The spinless Salpeter equation for a particle of mass 1 in an inverse power

In the continuum in three dimensions (ħ = c = 1), H = √(p² + 1) + V(r), with V = −0.7/r^(3/4). Bound the lowest level E for ℓ = 0, 1 and 3. Gaps are relative to the binding energy below 1.

Bounds are rounded outwards (lower ones down, upper ones up). Gaps and other percentages come from the printed numbers.

Two local substitutes for the root give lower bounds. One is Herbst's inequality, which in the sector ℓ is |p| ≥ C/r with C = 2Γ(ℓ/2 + 1)²/Γ(ℓ/2 + ½)². It's applied after √(p² + 1) ≥ s|p| + √(1 − s²) for any s in [0, 1]. The other uses that the square root is operator monotone: for any φ(r), 1 + p² ≥ M = 1 + φ′ + (2ℓ + 2)φ/r − φ², so H ≥ V + √M if M ≥ 0. From above, the root lies below each tangent (1 + p² + μ²)/(2μ), which gives a Schrödinger operator, and Ritz's method can take it exactly in momentum space. All bounds are proved in interval arithmetic. Brackets show the gap to the best bound on the other side.

For ℓ = 0, where the binding energy is about 0.321 (uncertified):
- With C = 2/π and s = 0.73, V + 0.73C/r ≥ −0.2523, with its minimum at r ≈ 0.61, and the mass adds about 0.6834, so E ≥ 0.431 (77%).
- φ = 0.5/r gives M = 0.25/r² + 1 and E ≥ 0.205 (148%), tightest at r ≈ 0.36.
- φ = 0.1/r + 0.697r/√(0.0025 + r²) gives M = 0.09/r² + 1 + 1.9516/√(0.0025 + r²) − 0.485809r²/(0.0025 + r²) − 0.697r²/(0.0025 + r²)^(3/2) and E ≥ 0.662 (5.3%), tightest at r ≈ 0.36 and 1.9.
- φ = 0.073/r + 0.7052r/√(0.0025 + r²) + 0.071e^(−2r) gives M = 0.067671/r² + 1 + 2.0126408/√(0.0025 + r²) − 0.49730704r²/(0.0025 + r²) − 0.7052r²/(0.0025 + r²)^(3/2) + 0.131634e^(−2r)/r − 0.142e^(−2r) − 0.1001384r e^(−2r)/√(0.0025 + r²) − 0.005041e^(−4r) and E ≥ 0.665 (4.4%), tightest at r ≈ 0.98 and 3.1.
- The best φ solves a Klein–Gordon problem: a validated node count shows 1 + p² ≥ max(0.666 − V, 0)², so E ≥ 0.666 (4.0%).
- The nonrelativistic tangent μ = 1 adds 1 to the level of p²/2 + V, at most −0.2760, so E ≤ 0.724 (18%).
- The tangent μ = 1.2 adds about 1.0167 to the level of p²/2.4 + V, at most −0.3079, so E ≤ 0.709 (13%).
- The radial function e^(−0.81r) has ⟨V⟩ ≈ −0.5694 and ⟨p²⟩ = 0.6561, so Jensen's inequality would put its kinetic term below 1.2869. Its momentum density, ∝ p²/(p² + 0.6561)⁴, gives about 1.2526, so E ≤ 0.684 (5.6%).
- Polynomials of 4, 6 and 8 terms times e^(−1.5r) give E ≤ 0.68088, 0.67918 and 0.67899 (1 s).
So 0.666 ≤ E ≤ 0.67899, a gap of 4.0%. The last Ritz step gained 1.5% of that.

For ℓ = 1, where the binding energy is about 0.131 (uncertified):
- With C = π/2 and s = 0.45, V + 0.45C/r ≥ −0.0717, with its minimum at r ≈ 3.3, and the mass adds about 0.8930, so E ≥ 0.821 (37%).
- φ = 1.5/r gives M = 2.25/r² + 1 and E ≥ 0.810 (45%), tightest at r ≈ 2.9.
- φ = 0.127/r + 0.434r/(0.5 + r) gives M = 0.364871/r² + 1 + 2.059764/(0.5 + r) − 0.434r/(0.5 + r)² − 0.188356r²/(0.5 + r)² and E ≥ 0.86846 (0.74%), tightest at r ≈ 5.2.
- φ = 0.146/r + 0.4144r/(0.5 + r) + 1.218r/(400 + r²) gives M = 0.416684/r² + 1 + 1.9509952/(0.5 + r) − 0.4144r/(0.5 + r)² − 0.17172736r²/(0.5 + r)² + 5.734344/(400 + r²) − 1.0094784r²/((0.5 + r)(400 + r²)) − 3.919524r²/(400 + r²)² and E ≥ 0.86913 (0.23%), tightest at r ≈ 1.8 and 8.5.
- The best φ gives E ≥ 0.86919 (0.18%).
- The nonrelativistic tangent μ = 1 adds 1 to the level of p²/2 + V, at most −0.124765, so E ≤ 0.87524 (4.6%).
- The tangent μ = 1.082 adds about 1.003107 to the level of p²/2.164 + V, at most −0.130806, so E ≤ 0.87231 (2.4%).
- The radial function r e^(−0.44r) has ⟨V⟩ ≈ −0.219556 and ⟨p²⟩ = 0.1936, so Jensen's inequality would put its kinetic term below 1.092521. Its momentum density, ∝ p⁴/(p² + 0.1936)⁶, gives about 1.089015, so E ≤ 0.86946 (0.21%).
- Polynomials of 4, 6 and 8 terms times r e^(−0.8r) give E ≤ 0.869830, 0.869437 and 0.869426 (1.2 s).
So 0.86919 ≤ E ≤ 0.869426, a gap of 0.18%. The last Ritz step gained 4.7% of that.

For ℓ = 3, where the binding energy is about 0.0561 (uncertified):
- With C = 9π/8 and s = 0.28, V + 0.28C/r ≥ −0.02613, with its minimum at r ≈ 13, and the mass adds about 0.96000, so E ≥ 0.9338 (18%).
- φ = 3.5/r gives M = 12.25/r² + 1 and E ≥ 0.9330 (19%), tightest at r ≈ 12.
- φ = 0.54/r + 0.3061r/(5 + r) gives M = 3.4884/r² + 1 + 2.424312/(5 + r) − 0.3061r/(5 + r)² − 0.09369721r²/(5 + r)² and E ≥ 0.943776 (0.15%), tightest at r ≈ 12 and 25.
- φ = 0.3/r + 0.31247r/(5 + r) + 0.04642e^(−0.1r) gives M = 2.01/r² + 1 + 0.343508e^(−0.1r)/r − 0.004642e^(−0.1r) − 0.0021548164e^(−0.2r) + 2.624748/(5 + r) − 0.0290097148r e^(−0.1r)/(5 + r) − 0.31247r/(5 + r)² − 0.0976375009r²/(5 + r)² and E ≥ 0.943843 (0.030%), tightest at r ≈ 8.8, 17 and 46.
- The best φ gives E ≥ 0.9438558 (0.0067%).
- The nonrelativistic tangent μ = 1 adds 1 to the level of p²/2 + V, at most −0.05531169, so E ≤ 0.9446884 (1.5%).
- The tangent μ = 1.034 adds about 1.00055899 to the level of p²/2.068 + V, at most −0.05643250, so E ≤ 0.9441265 (0.48%).
- The radial function r³ e^(−0.27r) has ⟨V⟩ ≈ −0.09160856 and ⟨p²⟩ = 0.0729, so Jensen's inequality would put its kinetic term below 1.03580887. Its momentum density, ∝ p⁸/(p² + 0.0729)¹⁰, gives about 1.03548938, so E ≤ 0.9438809 (0.045%).
- Polynomials of 4, 6 and 8 terms times r³ e^(−0.4r) give E ≤ 0.943875830, 0.943859654 and 0.943859579 (1.5 s).
So 0.9438558 ≤ E ≤ 0.943859579, a gap of 0.0067%. The last Ritz step gained 2.0% of that.

The step from ℓ = 0 to ℓ = 1 is therefore between 0.190 and 0.204.